Cutting hexadecaoctaene into fragments: lower bounds in the extended Hubbard model

The molecule is C₁₆H₁₈, with the SMILES C=CC=CC=CC=CC=CC=CC=CC=C. Its 16 carbons, numbered in that order, have one π orbital each, and the 15 bonds are 1–2–…–16. The Hamiltonian is H = −Σ tᵢⱼhᵢⱼ + U Σ nᵢ↑nᵢ↓ + V Σ (nᵢ − 1)(nⱼ − 1), where hᵢⱼ = Σσ (c†ᵢσ cⱼσ + h.c.) hops along a bond. The hopping tᵢⱼ is 0.9 on 2–3, 4–5, 6–7, 8–9, 10–11, 12–13 and 14–15, and 1.1 on the other bonds, with U = 8 and V = 1 on the bonds.

We bound E₀, the lowest energy of this finite lattice model with 16 π electrons, using interacting pieces of at most four atoms.

Bounds are rounded outwards (lower ones down, upper ones up). Gaps and percentages come from the printed numbers.

From above, the best determinant found, which breaks spin symmetry with |n↑ − n↓| up to 0.95, gives −4.295 and a matrix-product state of bond dimension 200 gives E₀ ≤ −6.051, with a hopping energy of −11.2. For a lower bound, put xᵢ = nᵢ − 1 and qᵢ = xᵢ²/2. Since Σxᵢ = 0, the on-site terms equal 8Σqᵢ. If H is cut into pieces, E₀ is at least the sum of their lowest eigenvalues, each taken over all electron numbers N and spins S (Anderson's bound).

Start with the bonds. Each term is shared equally among those of the 15 pieces that contain it. Like pieces share a row.

piece | how many | N, S | energy ≥
−1.1h₁₂ + 8q₁ + 4q₂ + x₁x₂ | 2 | 2, 0 | −0.8302
−0.9h₂₃ + 4(q₂ + q₃) + x₂x₃ | 7 | 2, 0 | −0.8431
−1.1h₃₄ + 4(q₃ + q₄) + x₃x₄ | 6 | 2, 0 | −1.1628

So E₀ ≥ −2×0.8302 − 7×0.8431 − 6×1.1628 = −14.5389. The pieces' ground states disagree: ⟨q₂⟩ is 0.062 in {1, 2} but 0.090 in {2, 3} (the symmetry-averaged trial state has 0.047). Moving a little of a term to the piece where it contributes the higher energy raises the sum.

The next table tunes the shares, then adds a free-electron piece that spans the whole graph (its minimum is −Σ|one-electron levels|), and then lets overlapping pieces trade terms Sᵢ·Sⱼ, xᵢxⱼ and longer hops that cancel in the sum. A piece that lies inside a larger one is dropped.

pieces | how many | atoms in each | equal | tuned | free piece | trades | gap/hopping energy | seconds
bonds | 15 | 2 | −14.539 | −14.389 | −13.661 | −13.661 | 68% | 1.2
stars (an atom and its neighbours) | 14 | 3 | −8.826 | −6.952 | −6.952 | −6.930 | 7.8% | 3.1
connected sets of four | 13 | 4 | −8.348 | −6.523 | −6.523 | −6.500 | 4.0% | 3.8

For the connected sets of four, the three steps remove 79%, 0% and 1% of the equal shares' gap.

Here is a whole certificate on the connected sets of four, with the shares from the column “tuned” rounded. Copies are images under the twofold symmetry of H. A piece's slack is its mean in the symmetry-averaged trial state less its bound.

piece | copies | N, S | energy ≥ | slack
−1.1h₁₂ − 0.9h₂₃ − 0.35h₃₄ + 8q₁ + 7.9q₂ + 5.2q₃ − 0.3q₄ + x₁x₂ + 0.15x₂x₃ + 0.3x₃x₄ | 2 | 3, 1/2 or 5, 1/2 | −1.036 | 0.028
−0.3h₃₄ − 0.2h₄₅ + 0.1q₂ + 1.85q₃ + 2.35q₄ + 0.85x₂x₃ + 0.15x₃x₄ − 0.4x₄x₅ | 2 | 2, 0 or 6, 0 | −0.219 | 0.026
−0.45h₃₄ − 0.6h₄₅ − 0.3h₅₆ + 0.95q₃ + 5.8q₄ + 4.25q₅ − 0.2q₆ + 0.55x₃x₄ + 0.75x₄x₅ + 0.1x₅x₆ | 2 | 4, 0 | −0.589 | 0.061
−0.1h₄₅ − 0.45h₅₆ − 0.25h₆₇ + 0.15q₄ + 3.2q₅ + 3.5q₆ + 0.1q₇ + 0.65x₄x₅ + 0.5x₅x₆ − 0.15x₆x₇ | 2 | 4, 0 | −0.332 | 0.033
−0.35h₅₆ − 0.45h₆₇ − 0.25h₇₈ + 0.55q₅ + 4.55q₆ + 3.8q₇ + 0.4x₅x₆ + 0.7x₆x₇ + 0.2x₇x₈ | 2 | 4, 0 | −0.448 | 0.042
−0.2h₆₇ − 0.55h₇₈ − 0.25h₈₉ + 0.15q₆ + 3.85q₇ + 3.95q₈ + 0.1q₉ + 0.45x₆x₇ + 0.5x₇x₈ + 0.15x₈x₉ | 2 | 4, 0 | −0.435 | 0.048
−0.3(h₇₈ + h₉,₁₀) − 0.4h₈₉ + 0.25(q₇ + q₁₀) + 3.95(q₈ + q₉) + 0.3(x₇x₈ + x₉x₁₀) + 0.7x₈x₉ | 1 | 4, 0 | −0.448 | 0.038

So E₀ ≥ −2×1.036 − 2×0.219 − 2×0.589 − 2×0.332 − 2×0.448 − 2×0.435 − 0.448 = −6.566. The slacks of all copies add up to 0.514, which is this certificate's gap up to rounding, and 24% of that lies in the piece on {3, 4, 5, 6} and its image. The best entry in the table of all the cuts gives −6.500 ≤ E₀ ≤ −6.051.